Confining the equilibrium size of ²Σ⁺ in three electrons on charges 3/2, 3/2 and 3/4 (line)

Three electrons move in the continuum around fixed point charges: X(1), X(2) and X(3) lie on a line in that order, with spacing R. In atomic units Ĥ = h₁ + h₂ + h₃ + 1/r₁₂ + 1/r₁₃ + 1/r₂₃ + C/R, with h = −∇²/2 − (3/2)/r_X(1) − (3/2)/r_X(2) − (3/4)/r_X(3). Here C/R is the centres' exact repulsion, so C is (9/8)/1 + (9/4)/1 + (9/8)/2 = 3.9375. The point group is C∞v, of whose rotations about the z axis only multiples of 45° are used to sort the states. E(R) is the lowest level in ²Σ⁺ (totally symmetric). Where is its minimum, with the shape held fixed?

Bounds are rounded outwards (lower ones down, upper ones up), and each chord's constant term comes from its rounded slope. Gaps and the percentage come from the printed numbers, and the gaps are rounded up.

At each size, h is replaced by certified lower bounds on its levels, and 1/r₁₂ by the smaller (Q r₁₂ Q)⁻¹ on a set Q of orbital pairs. That is Bazley's lower bound on E, and it also gives a ρ below the next level. A normalized ψ of K correlated Gaussians gives the upper bound λ, with residual r = (Ĥ − λ)ψ. For a shift c that makes Ĥ + c positive, (Ĥ − E)(Ĥ − ρ)/(Ĥ + c) ≥ 0. This weighted form of Temple's inequality puts E within the gap μ(ρ + c)/(ρ − λ) of λ, for a certified μ ≥ ⟨r|(Ĥ + c)⁻¹|r⟩, rounded up far enough to cover the rounding of λ. An uncertified scan with a small basis locates the well and guides the choice of sizes. At R = 1.88, where ρ = −2.496 and c = 10.006:

K | λ | weighted gap
16 | −2.763 | 0.0668·7.51/0.267 ≤ 1.879
32 | −2.791 | 0.0274·7.51/0.295 ≤ 0.698
64 | −2.801 | 0.00825·7.51/0.305 ≤ 0.204
128 | −2.8044 | 0.00228·7.51/0.3084 ≤ 0.0556
256 | −2.8052 | 0.000503·7.51/0.3092 ≤ 0.0123

The well's lowest upper bound is U = −2.8052, at R = 1.88. Other sizes, each with its own c, can do with fewer Gaussians where they lie well above that:

R | Bazley | ρ | K | λ | weighted gap | best lower bound L | seconds
0.6 | −1.3004 | −1.135 | 16 | −1.168 | 0.0903·13.403/0.033 ≤ 36.676 | −1.3004 | 16
1.15 | −2.7033 | −2.312 | 256 | −2.6306 | 0.000577·8.765/0.3186 ≤ 0.0159 | −2.6465 | 140
1.5 | −2.8420 | −2.423 | 256 | −2.7779 | 0.000557·7.952/0.3549 ≤ 0.0125 | −2.7904 | 110
1.88 | −2.8589 | −2.496 | 256 | −2.8052 | 0.000503·7.51/0.3092 ≤ 0.0123 | −2.8175 | 150
2.45 | −2.8374 | −2.590 | 256 | −2.7836 | 0.000452·7.303/0.1936 ≤ 0.0171 | −2.8007 | 91
2.75 | −2.8188 | −2.616 | 256 | −2.7670 | 0.000333·7.153/0.1510 ≤ 0.0158 | −2.7828 | 140
3.4 | −2.7780 | −2.636 | 256 | −2.7338 | 0.000218·7.406/0.0978 ≤ 0.0166 | −2.7504 | 120
4.5 | −2.7388 | −2.653 | 256 | −2.6939 | 9.48×10⁻⁵·7.672/0.0409 ≤ 0.0178 | −2.7117 | 96
5.5 | −2.7201 | −2.654 | 256 | −2.6722 | 4.72×10⁻⁵·7.831/0.0182 ≤ 0.0204 | −2.6926 | 110
6.5 | −2.7294 | −2.680 | 64 | −2.658 | no bound | −2.7294 | 12
9 | −2.6879 | −2.646 | 64 | −2.638 | no bound | −2.6879 | 22

Scaling lengths by R turns R²Ĥ into a kinetic energy plus R times a fixed potential, so R²E is concave and lies above its chords. Between sizes a and b, R²(E − U) is therefore at least its own chord less |U|(R − a)(b − R). Give each size with L > U the reach w = R√((L − U)/|U|), rounded down. By Cauchy–Schwarz, E stays above U between two sizes whose reaches add up to more than the step between them:

R | L − U | w | w + next w, against the step
0.6 | 1.5048 | 0.439 | 0.712 > 0.55
1.15 | 0.1587 | 0.273 | 0.381 > 0.35
1.5 | 0.0148 | 0.108 | —
1.88 | −0.0123 | no reach | —
2.45 | 0.0045 | 0.0981 | 0.3431 > 0.3
2.75 | 0.0224 | 0.245 | 0.72 > 0.65
3.4 | 0.0548 | 0.475 | 1.296 > 1.1
4.5 | 0.0935 | 0.821 | 1.921 > 1
5.5 | 0.1126 | 1.1 | 2.16 > 1
6.5 | 0.0758 | 1.06 | 2.9 > 2.5
9 | 0.1173 | 1.84 | —

For small R, uniting the centres and dropping the electrons' repulsion (1s² 2s, charge 15/4) gives E ≥ −15.8203125 + 3.9375/R, which is at least −2.70 up to R = 0.3. Its reach there is 0.058, and 0.497 > 0.3 joins it to R = 0.6. Over R ≤ 9, then, E is lowest between R = 1.5 and 2.45 (±24%), which proves a local minimum. The chords there, rounded down to R²E ≥ 8.2471 − 9.6837R and 12.6448 − 12.0229R, keep E above −2.843 and −2.858, so that minimum is in [−2.858, −2.8052]. Reaching R = 9 from there costs at least 0.1173. Bazley's bounds alone first exceed U at R = 1.15 and 3.4, going outwards.